(A + E)⊗e pseudo-Jahn–Teller model with a state-dependent frequency: bounds on ⟨N⟩

A level |s⟩ (σz = −1) and two degenerate levels |i⟩ (σz = +1) are mixed by two degenerate vibrations aᵢ. Their number of quanta, N = Σaᵢ†aᵢ, has no cut-off, and in units of one quantum
H = N + 0.5σz + 0.25σzN + 1.5Σᵢ(|s⟩⟨i| + |i⟩⟨s|)(aᵢ + aᵢ†).
Enclose ⟨N⟩ in the lowest of the states that H connects to |s⟩ with no quanta.

Bounds are rounded outwards (lower ones down, upper ones up), and pivots are rounded down. Widths come from the printed numbers.

Rotations and reflections leave one state for each N: (Σaᵢ†²)ʲ on the starting state for N = 2j, and Σaᵢ†|i⟩⟨s| on that for N = 2j+1. Raising an |s⟩ state gives Σaᵢaᵢ† = N + 2 as the squared norm, and lowering it gives N. In this chain d(n) = ⟨n|H|n⟩ and β(n) = ⟨n−1|H|n⟩², counting sites from 0.
d(2j) = 2j − 0.5 − 0.25(2j) = 1.5j − 0.5, β(2j) = 2.25(2j).
d(2j+1) = (2j+1) + 0.5 + 0.25(2j+1) = 2.5j + 1.75, β(2j+1) = 2.25(2j+2).
Thus d = −0.5, 1.75, 1, 4.25, 2.5, 6.75, 4, 9.25, … and β = 0, 4.5, 4.5, 9, 9, 13.5, 13.5, 18, ….

The lowest state is a trial state for H + εN, whose lowest level therefore obeys E(ε) ≤ E(0) + ε⟨N⟩. So E(0) is needed from above, and E(±ε) from below. The state ψ = (150, −163, 200, −138, 125, −68, 51, −24, 16, −6, 4, −1) has Σψ² = 131848 and Σdψ² = −11250 + 46495.75 + 40000 + 80937 + 39062.5 + 31212 + 10404 + 5328 + 1408 + 423 + 112 + 14.25 = 244146.5, and the links subtract 2(Σ|ψ(n−1)ψ(n)|√β(n)) ≥ 613913, so ⟨H⟩ ≤ (244146.5 − 613913)/131848 ≤ −2.8044. Its own value of N, (26569 + 80000 + 57132 + 62500 + 23120 + 15606 + 4032 + 2048 + 324 + 160 + 11)/131848 ≈ 2.06, is no bound.

For ε = 0.05, d(2j) = 1.6j − 0.5 and d(2j+1) = 2.6j + 1.8. For any weight q > 0, a link can lower the energy by at most qψ(n)² + (β/q)ψ(n−1)², by a completed square. So H ≥ diag R, with R(n) = d(n) − q(n) − β(n+1)/q(n+1) and q(0) = 0. The weights q(2j) = 0.625(2j) and q(2j+1) = 2j+2 give
R(2j) = 1.6j − 0.5 − 0.625(2j) − 2.25 = 0.35j − 2.75,
R(2j+1) = 2.6j + 1.8 − (2j+2) − 3.6 = 0.6j − 3.8.
Beyond site 11, R(n) ≥ R(12) = −0.65 ≥ x = −2.7073, so there the pivots of H − x, eliminated inwards by p(n) = d(n) − x − β(n+1)/p(n+1), are at least q(n). From q(12) = 7.5, rounding down:
p(11): 17.5073 − 27/7.5 → 13.9073
p(10): 10.2073 − 27/13.9073 → 8.2658
p(9): 14.9073 − 22.5/8.2658 → 12.1852
p(8): 8.6073 − 22.5/12.1852 → 6.7607
p(7): 12.3073 − 18/6.7607 → 9.6448
p(6): 7.0073 − 18/9.6448 → 5.141
p(5): 9.7073 − 13.5/5.141 → 7.0813
p(4): 5.4073 − 13.5/7.0813 → 3.5008
p(3): 7.1073 − 9/3.5008 → 4.5364
p(2): 3.8073 − 9/4.5364 → 1.8233
p(1): 4.5073 − 4.5/1.8233 → 2.0392
p(0): 2.2073 − 4.5/2.0392 → 0.0005
All are positive, so E(0.05) ≥ −2.7073.

For ε = −0.05, d(2j) = 1.4j − 0.5 and d(2j+1) = 2.4j + 1.7. The same q gives R(2j) = 0.15j − 2.75 and R(2j+1) = 0.4j − 3.9. Beyond site 11, R(n) ≥ R(12) = −1.85 ≥ x = −2.914, and from q(12) = 7.5:
p(11): 16.614 − 27/7.5 → 13.014
p(10): 9.414 − 27/13.014 → 7.3393
p(9): 14.214 − 22.5/7.3393 → 11.1483
p(8): 8.014 − 22.5/11.1483 → 5.9957
p(7): 11.814 − 18/5.9957 → 8.8118
p(6): 6.614 − 18/8.8118 → 4.5712
p(5): 9.414 − 13.5/4.5712 → 6.4607
p(4): 5.214 − 13.5/6.4607 → 3.1244
p(3): 7.014 − 9/3.1244 → 4.1334
p(2): 3.814 − 9/4.1334 → 1.6366
p(1): 4.614 − 4.5/1.6366 → 1.8643
p(0): 2.414 − 4.5/1.8643 → 0.0002
So E(−0.05) ≥ −2.914.

Hence ⟨N⟩ ≥ (−2.7073 + 2.8044)/0.05 = 1.942 and ⟨N⟩ ≤ (−2.8044 + 2.914)/0.05 = 2.192. With more digits in the energies, and ⟨N⟩ ≈ 2.06 as the scale:
last site kept | ε | lower | upper | width/⟨N⟩
5 | ±0.1 | 0.97 | 3.26 | 1.1
5 | ±0.01 | −7.5 | 11.8 | 9.4
5 | ±0.001 | −94 | 98 | 93
11 | ±0.1 | 1.84 | 2.33 | 0.24
11 | ±0.01 | 2.033 | 2.090 | 0.028
11 | ±0.001 | 2.013 | 2.109 | 0.047
17 | ±0.1 | 1.84 | 2.33 | 0.24
17 | ±0.01 | 2.037 | 2.085 | 0.023
17 | ±0.001 | 2.0586 | 2.0634 | 0.0023

The curvature −E″(0) ≈ 4.7 adds about 4.7|ε| to the width at small ε, while errors in the energies are divided by |ε|. From the row with last site 17 and ε = ±0.001, 2.0586 ≤ ⟨N⟩ ≤ 2.0634.